Four particles with a power-law potential in one dimension: the lowest level of each permutation symmetry

Four particles of equal mass move in the one-dimensional continuum at zero total momentum, with H = Σpᵢ²/2m + Σv(rᵢⱼ) over 6 pairs and v(r) = r^(5/2). Units are ħ = m = 1. Functions of their positions are sorted by Young diagrams, from the symmetric [4] to the antisymmetric [1,1,1,1]. Bound the bottom E of the spectrum for each diagram. Which orderings follow?

Bounds and ranges are rounded outwards (lower ends down, upper ends up). Gaps come from the printed numbers.

Pairs. At zero total momentum H is the sum over pairs of ap² + v with a = 2/4 (Hall–Post), so an even pair is above that operator's lowest even level, and an odd pair above its lowest odd one. These are at least 0.686 and 2.205. On average, even pairs outnumber odd ones by the diagram's content, Σ(column − row).
Stars. H is also half the sum, over each choice of a central particle, of the others moving independently around it in ap² + v with a = 1/3 (Lévy-Leblond). They must fill its levels as if each column of the diagram were one kind of fermion. Let Fₙ be the sum of the lowest n, and F′ₙ the same for particles that must vanish at the centre, which see each odd level twice. A column of length n then contributes [(4 − n)Fₙ + nF′ₙ₋₁]/2. The lowest states are at or above 0.547, 1.761, 3.110 and 4.515.
diagram | content | even, odd pairs | pairs: E ≥ | star sum | stars: E ≥
[4] | 6 | 6, 0 | 4.11 | 6 F₁ | 3.28
[3,1] | 2 | 4, 2 | 7.15 | F₂ + F′₁ + 3 F₁ | 5.71
[2,2] | 0 | 3, 3 | 8.67 | 2 F₂ + 2 F′₁ | 8.13
[2,1,1] | −2 | 2, 4 | 10.19 | 0.5 F₃ + 1.5 F′₂ + 1.5 F₁ | 8.81
[1,1,1,1] | −6 | 0, 6 | 13.23 | 2 F′₃ | 16.07
Stars beat pairs for [1,1,1,1].

Upper bounds come from one determinant for each column, a product that has exactly that symmetry because the columns fill nested sets of oscillator orbitals, the lowest being exp(−r²/2s). With Q quanta, their internal kinetic energy is (Q + 1.5)/2s, and their potential energy is a sum of Talmi integrals Iₖ, the means of v in the densities r²ᵏ exp(−r²/2s). As v is convex in r², any tangent α + λr² lies below it, and that solvable problem bounds E from the same side (envelope theory). The gap to the best lower bound is relative to the trial state's kinetic energy.
diagram | Q | ⟨V⟩ | s | E ≤ | envelope: E ≥ | gap
[4] | 0 | 6I₀ | 0.327 | 4.13 | 3.75 | 0.87%
[3,1] | 1 | 4I₀ + 2I₁ | 0.314 | 7.17 | 6.62 | 0.50%
[2,2] | 2 | (11/4)I₀ + (5/2)I₁ + (3/4)I₂ | 0.306 | 10.30 | 9.63 | 12%
[2,1,1] | 3 | (15/8)I₀ + (33/8)I₁ − (15/8)I₂ + (15/8)I₃ | 0.298 | 13.62 | 12.73 | 12%
[1,1,1,1] | 6 | (475/64)I₁ − (159/16)I₂ + (465/32)I₃ − (175/16)I₄ + (315/64)I₅ | 0.284 | 23.78 | 22.45 | 10%

What follows. The bounds order 10 of the 10 pairs of diagrams, through chains of these steps: [4] is below [3,1]; [3,1] is below [2,2]; [2,2] is below [2,1,1]; [2,1,1] is below [1,1,1,1]. The step from [4] to [3,1] costs between 3.020 and 3.060.